The third gap of the optical superlattice 0.6 cos 6x − cos 8x

An atom on the infinite line has H = −d²/dx² + V with V = 0.6 cos 6x − cos 8x, of period π, in recoil units. Bound the gap between bands 3 and 4.

Bounds are rounded outwards (lower ones down, upper ones up). Percentages, and bounds on the gap for this V, come from the printed numbers.

V is even, so by Floquet theory gap n lies between the levels aₙ and bₙ that grow out of cos nx and sin nx. Here they are a₃ and b₃, of antiperiod π. Adding the amplitudes gives V ≥ v = −1.6.

a₃ is the second level among cos x, cos 3x, cos 5x, …, where
V cos x = 0.3 cos 5x − 0.2 cos 7x − 0.5 cos 9x
V cos 3x = 0.3 cos 3x − 0.5 cos 5x + 0.3 cos 9x − 0.5 cos 11x
V cos 5x = 0.3 cos x − 0.5 cos 3x + 0.3 cos 11x − 0.5 cos 13x
Twice the mean of f(H − E)g, for f and g up to cos 5x, is the matrix

  [1 − E, 0, 0.3]
  [0, 9.3 − E, −0.5]
  [0.3, −0.5, 25 − E]

At E = 9.2842 its pivots in Gaussian elimination (exact in sign) are −8.28, 0.0158 and −0.0961. As two are negative, min–max gives a₃ < 9.2842. On the omitted waves H − E ≥ q² + v − E, where q ≥ 7 is the wave number. So the Schur complement is at least the matrix minus Σ uuᵀ/(q² + v − E), with u each wave's column of couplings. For the lower bound take E = 9.2806:

omitted | u | denominator
cos 7x | (−0.2, 0, 0) | 49 − 1.6 − 9.2806 = 38.1194
cos 9x | (−0.5, 0.3, 0) | 81 − 1.6 − 9.2806 = 70.1194
cos 11x | (0, −0.5, 0.3) | 121 − 1.6 − 9.2806 = 110.1194
cos 13x | (0, 0, −0.5) | 169 − 1.6 − 9.2806 = 158.1194

The entries that change are
(1, 1): −8.2806 − 0.04/38.1194 − 0.25/70.1194 ≈ −8.2852147
(1, 2): 0 + 0.15/70.1194 ≈ 0.0021392
(2, 2): 0.0194 − 0.09/70.1194 − 0.25/110.1194 ≈ 0.0158462
(2, 3): −0.5 + 0.15/110.1194 ≈ −0.4986378
(3, 3): 15.7194 − 0.09/110.1194 − 0.25/158.1194 ≈ 15.7170016

The pivots become −8.29, 0.0158 and 0.0425. As only one is negative, a₃ ≥ 9.2806.

b₃ is the second level among sin x, sin 3x, sin 5x, …, where
V sin x = −0.3 sin 5x + 0.8 sin 7x − 0.5 sin 9x
V sin 3x = −0.3 sin 3x + 0.5 sin 5x + 0.3 sin 9x − 0.5 sin 11x
V sin 5x = −0.3 sin x + 0.5 sin 3x + 0.3 sin 11x − 0.5 sin 13x
Up to sin 5x the matrix is

  [1 − E, 0, −0.3]
  [0, 8.7 − E, 0.5]
  [−0.3, 0.5, 25 − E]

At E = 8.6847 its pivots are −7.68, 0.0153 and −0.0129. As two are negative, b₃ < 8.6847. For the lower bound take E = 8.681:

omitted | u | denominator
sin 7x | (0.8, 0, 0) | 49 − 1.6 − 8.681 = 38.719
sin 9x | (−0.5, 0.3, 0) | 81 − 1.6 − 8.681 = 70.719
sin 11x | (0, −0.5, 0.3) | 121 − 1.6 − 8.681 = 110.719
sin 13x | (0, 0, −0.5) | 169 − 1.6 − 8.681 = 158.719

The entries that change are
(1, 1): −7.681 − 0.64/38.719 − 0.25/70.719 ≈ −7.7010645
(1, 2): 0 + 0.15/70.719 ≈ 0.0021211
(2, 2): 0.019 − 0.09/70.719 − 0.25/110.719 ≈ 0.0154694
(2, 3): 0.5 + 0.15/110.719 ≈ 0.5013548
(3, 3): 16.319 − 0.09/110.719 − 0.25/158.719 ≈ 16.3166120

The pivots become −7.70, 0.0155 and 0.0856. As only one is negative, b₃ ≥ 8.681.

So 0.5959 ≤ a₃ − b₃ ≤ 0.6032. With other numbers of waves in each sector:

waves | b₃ | a₃ | uncertainty/gap | time
2 | [8.679, 8.701] | [9.278, 9.301] | 7.5% | 2 ms
3 | [8.6810, 8.6847] | [9.2806, 9.2842] | 1.2% | 2 ms
4 | [8.6810, 8.6847] | [9.2806, 9.2842] | 1.2% | 2 ms
5 | [8.6811, 8.6835] | [9.2806, 9.2829] | 0.78% | 2 ms
6 | [8.6811423, 8.6811439] | [9.2807024, 9.2807041] | 0.00055% | 2 ms

The gap therefore lies in [0.5995585, 0.5995618].

Perturbatively, a₃ − b₃ is about twice the amplitude for scattering from wave number −3 to 3. Keeping only forward steps:
−3 → 3: 0.3
Twice that is about 0.600, which is 1.00 times the true value.

Changing one amplitude:

amplitude of cos 8x | a₃ − b₃
1 | [0.599, 0.600]
0 | [0.599, 0.600]
−0.5 | [0.599, 0.600]
−1 | [0.599, 0.600]
−2 | [0.598, 0.599]
−3 | [0.596, 0.597]